Random isotopes in a harmonic stacked triangular lattice: the zero-point energy

Atoms of mass 1 on the infinite stacked triangular lattice (triangular layers directly above one another) have one displacement x each. A site has 6 in-plane bonds and 2 interlayer bonds. A bond costs ½K(x_i − x_j)², with K = 10 (in-plane) and 1 (interlayer), and each site has a tether 20x². Independently, with probability 1/2, each atom has its mass multiplied by 1/4.
Bound the quantum ground-state energy per atom, e, with ħ = 1.

Bounds and ranges, including those in percent, are rounded outwards (lower ends down, upper ends up). Gaps and other percentages come from the printed bounds.

Let ξ = 1 or 4 be the factor on an atom's inverse mass, so that ξ_k = ⟨ξᵏ⟩ = 5/2, 17/2, 65/2, 257/2. With D the force-constant matrix in mass-weighted coordinates, e = ½ tr √D per atom. This is 5.00723 to 5.00724 if every ξ = 1, and 10.01446 to 10.01447 if every ξ = 4. It is jointly concave in the ξ's and, as a trace norm, jointly convex in their square roots. By Jensen's inequality, the uniform crystal with ξ = 5/2 gives e ≤ 7.918, and that with ξ = 9/4 = ⟨√ξ⟩² gives e ≥ 7.510. The latter is also the energy of two pure domains, up to rounding.

At most μ₀ = 1 mode per atom can have ω > 0. The moments μ_k = tr Dᵏ per atom are sums over closed walks on the atoms. Staying has the weight 102/m, and stepping along a bond −K/m. Using one atom j times brings a factor ξ_j:
μ₁ = 102ξ₁ = 255
μ₂ = 10404ξ₂ + 602ξ₁² = 184393/2
μ₃ = 1061208ξ₃ + 184212ξ₁ξ₂ − 12000ξ₁³ = 38216265
μ₄ = 108243216ξ₄ + 25052832ξ₁ξ₃ + 12586418ξ₂² − 4291196ξ₁²ξ₂ + 242400ξ₁⁴ = 16635663519

Now 2e sums ω over the modes, and μ_k sums ω²ᵏ. By Hölder's inequality, e ≤ ½√(μ₀μ₁) ≤ 7.9844 and e ≥ ½√(μ₁³/μ₂) ≥ 6.7053. Polynomials that are nonnegative for ω ≥ 0 and have no odd power beyond ω, summed over the modes, do better:
(ω − 10)²(ω − 21)²(ω² + 62ω + 1171) = ω⁶ − 1292ω⁴ + 854011ω² − 12512220ω + 51641100 ≥ 0, so 25024440e ≤ 51641100μ₀ + 854011μ₁ − 1292μ₂ + μ₃, or e ≤ 7.5332.
ω(ω − 12)²(ω − 21)²(149ω³ + 9834ω² + 230301ω + 2012472) = 149ω⁸ − 181386ω⁶ + 79949349ω⁴ − 18846399600ω² + 127800021888ω ≥ 0, so 255600043776e ≥ 18846399600μ₁ − 79949349μ₂ + 181386μ₃ − 149μ₄, or e ≥ 7.3863.

Such polynomials with n double roots need the moments up to μ_2n, and the best roots are Gauss nodes. The moments are exact, from an expansion in the fluctuations of ξ with the listed number of terms.
n | μ_2n/μ_(2n−1) | terms | e ≥ | e ≤ | gap/upper bound | seconds from n − 1 to n
2 | 435 | 1198 | 7.389 | 7.533 | 1.9% | 0.007
3 | 452 | 12766 | 7.4982 | 7.5174 | 0.26% | 0.03
4 | 460 | 126534 | 7.5088 | 7.5153 | 0.086% | 0.4
5 | 467 | 1213546 | 7.51362 | 7.51474 | 0.015% | 4
In all, 7.51362 ≤ e ≤ 7.51474.

The random mixture lies 0.03% to 0.06% above two pure domains, so zero-point motion strictly favours demixing. At other probabilities, with n = 4 or the domains for the lower bound:
probability | μ₁ | μ₂ | e ≥ | e ≤ | excess over domains
0.1 | 132.6 | 27027.38 | 5.50795 (domains) | 5.50958 | at most 0.030%
0.25 | 178.5 | 51262.625 | 6.2590 (domains) | 6.2623 | at most 0.053%
0.75 | 331.5 | 133810 | 8.76305 | 8.76586 | 0.004% to 0.037%
0.9 | 377.4 | 159099.38 | 9.51373 (domains) | 9.51527 | at most 0.017%